24 + 8 unequal charges on the sphere S³ with the Gaussian core exp(−3r²)

32 classical particles lie on the unit sphere in ℝ⁴: 24 of kind A with charge q = 1 and 8 of kind B with charge q = 4. A pair at chord distance r has the energy qq′ times exp(−3r²). Enclose the lowest total energy E₀.

Bounds are rounded outwards (lower ones down, upper ones up). Unless stated otherwise, gaps come from the printed bounds.

With t = x·y = 1 − r²/2, two unit charges have f(t) = exp(6t − 6). The zonal polynomials of S³ are P₁ = t, P₂ = (4t² − 1)/3, P₃ = 2t³ − t, P₄ = (16t⁴ − 12t² + 1)/5, … By the addition theorem, Σ_ij z_i z_j P_k(t_ij) ≥ 0 for any weights z.

First take z = q. Then any h = Σ c_k P_k ≤ f with c₁, c₂, … ≥ 0 gives E₀ ≥ [3136c₀ − 152h(1)]/2, as Σq = 56 and Σq² = 152. That is the Delsarte–Yudin problem for M = 392/19 ≈ 20.632 equal particles. If their low multipoles vanished, a particle's partners would have Σ t^j = M⟨t^j⟩ − 1, with the uniform average ⟨t^j⟩, that is −1, 4.1579, −1, 1.5789, −1, 0.6118, … The best h of degree m touches f at the nodes t of their Gauss or Radau rule, with weights w, and proves 76 Σ w f. The table uses the unrounded t and w.
m | t (w) | f(t) | lower bound
1 | −0.051 (19.63) | 0.001826 | 2.7
2 | −1 (3.7), 0.169 (15.93) | 6.144×10⁻⁶, 0.006853 | 8.2
3 | −5/9 (8.85), 4/11 (10.78) | 8.843×10⁻⁵, 0.02197 | 18.05
4 | −1 (1.06), −2/5 (9.4), 5/12 (9.17) | 6.144×10⁻⁶, 0.0002249, 0.03020 | 21.20
5 | −0.946 (1.38), −0.379 (9.21), 0.420 (9.04) | 8.495×10⁻⁶, 0.0002548, 0.03088 | 21.39

A single h touches f at the same t for all pairs, whatever their charges. Instead give pairs of the kinds a and b their own h_ab = c_ab + Σ G_k[a, b] P_k ≤ f. If the matrices G_k are positive semidefinite, each multipole term T_k = ½ Σ_ij q_i q_j G_k[a_i, a_j] P_k(t_ij) is nonnegative, and E is a constant plus Σ_pairs qq′(f − h_ab) + Σ T_k. A certificate of degree 4, checked in interval arithmetic, is
h_AA = 0.035316 + 0.12294 P₁ + 0.15991 P₂ + 0.14352 P₃ + 0.07124 P₄
h_AB = 0.030126 + 0.0895 P₁ + 0.11037 P₂ + 0.0819 P₃ + 0.03091 P₄
h_BB = 0.023306 + 0.06516 P₁ + 0.07618 P₂ + 0.04774 P₃ + 0.01342 P₄
The G_k pass an exact positivity test, with determinants 5.2×10⁻⁷, 4.1×10⁻⁷, 0.00014, 6.1×10⁻⁷. The constant is qq′c_ab for each pair, less ½q² Σ_k G_k[a, a] for each particle:
E₀ ≥ 276 × 0.035316 + 768 × 0.030126 + 448 × 0.023306 − 12 × 0.49761 − 64 × 0.2025 = 24.393752.

Semidefinite programs give the best certificates. The middle columns are the dual optimum's nearest shell with at least 0.05 partners, as t (partners), and are uncertified.
degree | A around A | A around B | B around B | lower bound | seconds
1 | 0.003 (23) | −0.045 (24) | −0.092 (7) | 2.7 | 0.07
2 | 0.251 (19.21) | 0.178 (18.59) | 0.106 (6.07) | 8.7 | 0.08
4 | 0.594 (10.01) | 0.42 (9.64) | 0.297 (4.49) | 24.41 | 0.1
5 | 0.669 (6.94) | 0.426 (10.46) | 0.3 (4.02) | 26.38 | 0.1
7 | 0.67 (7.73) | 0.455 (5.77) | 0.334 (5.4) | 27.168 | 0.2
12 | 0.672 (7.62) | 0.455 (5.79) | 0.334 (5.4) | 27.176 | 0.4
20 | 0.672 (7.62) | 0.455 (5.78) | 0.334 (5.4) | 27.176 | 0.7

The best of 800 numerical descents has its nearest pairs in these ranges (up to four in a row).
pairs | t (partners) | energy of all such pairs
A around A | 0.77 to −0.21 (16.75), −0.3 to −0.78 (5.25), −0.85 to −0.96 (1) | 12.4404
A around B | 0.55 to 0.23 (7.63), 0.16 to 0.13 (0.25), 0.06 to −0.7 (14.38), −0.78 to −0.8 (0.38) | 10.1006
B around B | 0.37 to 0.26 (4.5), −0.38 to −0.51 (1.25), −0.59 to −0.63 (1), −0.93 (0.25) | 5.1023
So 27.176 ≤ E₀ ≤ 27.644. Relative to the upper bound, the gap is 23% with a single h of degree 5, and with matrices 90% at degree 1, 69% at 2, 12% at 4, 4.6% at 5, 1.7% at 7, 1.7% at 12 and 1.7% at 20.

From unrounded values, the last gap comes from f − h on AB pairs (33%), f − h on BB pairs (12%), f − h on AA pairs (12%), T₆ (11%) and other terms, each no larger (32% in all). In the degree-20 certificate, the top eigenvectors of G₁, G₂, …, times the charges, weight a B 2.78, 2.53, 2.1, 1.4, 0.45, −0.66, −1.54 times as much as an A, against the charge ratio 4.